A particle in a convex heptagon

The vertices are A(0, 0), B(7, 0), C(9, 1), D(9, 4), E(8, 5), F(5, 6) and G(1, 6). Bound the lowest eigenvalue λ of the continuum −∇² with hard walls.

Bounds are rounded outwards (lower ones down, upper ones up), and mean energies are rounded up. Gaps and errors come from the printed bounds.

Each side has a linear function d that vanishes on it, and a point's distance from it is d/|∇d|.

side | function | length | value at (4, 3) | length/distance
AB | d₁ = y | 7 | 3 | 7/3
BC | d₂ = 2y + 7 − x | √5 | 9 | 5/9
CD | d₃ = 9 − x | 3 | 5 | 3/5
DE | d₄ = 13 − x − y | √2 | 6 | 1/3
EF | d₅ = 23 − x − 3y | √10 | 10 | 1
FG | d₆ = 6 − y | 4 | 3 | 4/3
GA | d₇ = 6x − y | √37 | 21 | 37/21

The area is S = 47, the perimeter P = 26.895, and the last column adds up to Q = 7.9175. As d₁ + d₆ = 6, the inradius is R ≤ 6/(1 + 1) ≤ 3.000. With j = 2.4048255… the first zero of J₀, the classical inequalities for convex regions give:

name | inequality | bound
Hersch | λ ≥ (π/2R)² | 0.2741
Makai | λ ≥ (πP/4S)² | 0.2019
Faber–Krahn | λ ≥ πj²/S | 0.3865
Pólya–Szegő | λ ≤ j²Q/2S | 0.4872
Pólya | λ ≤ (πP/2S)² | 0.8080

Next, |∇ψ|² = (∂yψ)² + (∂xψ)². The longest chords in these directions are 6×(0, 1) (between G and (1, 0)) and (53/6)×(1, 0) (between C and (1/6, 1)). On a chord t×v, the squared derivative along v costs at least π²/t², so λ ≥ π²(1/36 + 36/2809) ≥ 0.4006.

Barta's bound is the infimum of −∇²φ/φ for a positive φ. With φ = d₁ d₃^0.9 d₄^0.1 d₅^0.4 d₆^0.6 d₇^0.9 that ratio is

0.09/d₃² + 0.18/d₄² + 2.4/d₅² + 0.24/d₆² + 3.33/d₇² + 0.2/(d₁d₄) + 2.4/(d₁d₅) + 1.2/(d₁d₆) + 1.8/(d₁d₇) − 0.18/(d₃d₄) − 0.72/(d₃d₅) + 9.72/(d₃d₇) − 0.32/(d₄d₅) − 0.12/(d₄d₆) + 0.9/(d₄d₇) − 1.44/(d₅d₆) + 2.16/(d₅d₇) − 1.08/(d₆d₇).

Exact Bernstein coefficients on 11 triangles show it to be at least 0.322. At (4.8, 3.4), where d = (3.4, 9, 4.2, 4.8, 8, 2.6, 25.4), it is 0.3234. This bound is below Faber–Krahn's.

Crouzeix–Raviart elements prove λ₂ ≥ 0.869, so Temple's bound is mean − variance/(0.869 − mean). The trial states are d₁d₂d₃d₄d₅d₆d₇ times a polynomial. The mean energy and variance below belong to the polynomial that is best for Temple, and Rayleigh's upper bound has its own.

degree | terms | mean | variance | Temple | Rayleigh | gap/Rayleigh | time
0 | 1 | 0.6483 | 0.241 | no bound | 0.6483 | – | 5 ms
1 | 3 | 0.5263 | 0.09607 | 0.2459 | 0.5069 | 51% | 7 ms
2 | 6 | 0.5356 | 0.0906 | 0.2638 | 0.4751 | 44% | 10 ms
4 | 15 | 0.5497 | 0.07544 | 0.3134 | 0.4495 | 30% | 20 ms
6 | 28 | 0.5526 | 0.06702 | 0.3407 | 0.4410 | 23% | 30 ms
8 | 45 | 0.5534 | 0.06184 | 0.3574 | 0.4381 | 18% | 40 ms

Lehmann–Goerisch with 851 quintic finite-element functions gives 0.4359379 ≤ λ ≤ 0.4359384. Measured from the latter, Temple's error at degree 8 is about 36 times Rayleigh's. At F, with 161.6°, ψ grows as r^1.11, but these polynomials as r².